Effective mass along ∇y from the ground state's density, in a rectangular lattice with plane group p2mg

In the infinite continuum, H = −∇² + (∇²√ρ)/√ρ has ground state √ρ, where

ρ = 1 + 0.5 C₁ − 0.5 C₂
C₁ = cos y
C₂ = sin x sin 2y

The coordinates are the phases of the reciprocal basis vectors, in which ∇² = ∂x² + 1.5∂y². For small k along ∇y the lowest band is φ|k|². Bound φ = m/m*, which is also a mean-field condensate's superfluid fraction at this density.

Bounds are rounded outwards (lower ones down, upper ones up). Percentages come from the printed numbers.

For periodic u, the state √ρ exp(iκ(y + u)) has energy κ²J, where J = ⟨ρ|∇(y + u)|²⟩ is a mean over the cell. The best u is exact to order κ², so φ = min J/1.5. Subdividing the cell proves 0.11 ≤ ρ ≤ 1.89, so φ ≥ 0.11. By Cauchy–Schwarz, any conserved current also gives a lower bound. A uniform one gives φ ≥ 1/⟨1/ρ⟩ ≥ 0.72, and straight streamlines (Leggett) the mean of each line's harmonic mean, φ ≥ 0.73. At fixed y, ρ averages to 1 + 0.5 cos y, so the best u(y) gives the harmonic mean of that, φ ≤ 0.87.

Any u has a residual r = ∇·ρ∇(y + u), and correcting it would lower J by exactly ⟨r (−∇·ρ∇)⁻¹ r⟩. Replacing ρ there by its extremes puts the minimum between J − R/0.11 and J − R/1.89, where R = ⟨r (−∇²)⁻¹ r⟩. These seven waves are needed, with −∇²f = tf:

wave | t | mean square
f₁ = sin y | 1.5 | 1/2
f₂ = sin x cos 2y | 7 | 1/4
f₃ = sin x cos y | 2.5 | 1/4
f₄ = sin 2y | 6 | 1/2
f₅ = sin x cos 3y | 14.5 | 1/4
f₆ = sin 4y | 24 | 1/2
f₇ = cos 2x sin 4y | 28 | 1/4

∇y·∇C₁ = −1.5 f₁ and ∇y·∇C₂ = 3 f₂. So u = 0 has r = −0.75 f₁ − 1.5 f₂ and R = 0.75²×(1/2)/1.5 + 1.5²×(1/4)/7 ≈ 0.2679, giving −0.63 ≤ φ ≤ 0.91, which gains nothing from below. Next vary u in f₁ and f₂.

−∇·(C₁∇f₁) = (3/2) f₄
−∇·(C₂∇f₁) = −(3/4) f₃ − (9/4) f₅
−∇·(C₁∇f₂) = 2 f₃ + 5 f₅
−∇·(C₂∇f₂) = 3 f₆ − (7/2) f₇

With coefficients c₁ and c₂, J = 1.5 + 0.75 c₁ + 0.75 c₂ + 0.75 c₁² + 1.75 c₂². Near its minimum, u = −0.5 f₁ − 0.21 f₂ has J ≈ 1.232 and
r = −0.03 f₂ + 0.3975 f₃ + 0.375 f₄ + 1.0875 f₅ − 0.315 f₆ + 0.3675 f₇.
Then R ≈ 0.0512 (its largest parts being 40% from f₅, 31% from f₃ and 23% from f₄), so 0.51 ≤ φ ≤ 0.81. The best u has the symmetry of ∇y·∇ρ, and all such waves up to a cutoff give:

symmetrized waves in u | J/1.5 ≤ | φ ≥ | φ ≤ | width/(1 − φ) | time
6 with t ≤ 7 | 0.80 | 0.61 | 0.79 | 77% | 0.7 ms
14 with t ≤ 17.5 | 0.781 | 0.706 | 0.776 | 30% | 0.7 ms
31 with t ≤ 42 | 0.769 | 0.754 | 0.768 | 6.0% | 0.9 ms
70 with t ≤ 101.5 | 0.7658 | 0.7639 | 0.7657 | 0.77% | 1 ms
154 with t ≤ 230.5 | 0.765333 | 0.765234 | 0.765328 | 0.040% | 3 ms
339 with t ≤ 511 | 0.7653108 | 0.7653090 | 0.7653107 | 0.00072% | 7 ms

So 1.3066588 ≤ m*/m ≤ 1.3066618. Second order in ρ − 1 gives 1 − 0.2679/1.5, which is provably too high, by about 24% of 1 − φ. Along ∇x, φ lies in [0.989, 0.990], so that direction is lighter.

Changing the modulation gives:

ρ | second order | certified φ
1 + 0.25 C₁ − 0.25 C₂ | 0.955 | [0.952, 0.953]
1 − 0.5 C₂ | 0.946 | [0.943, 0.944]
1 + 0.5 C₁ | 0.875 | [0.866, 0.867]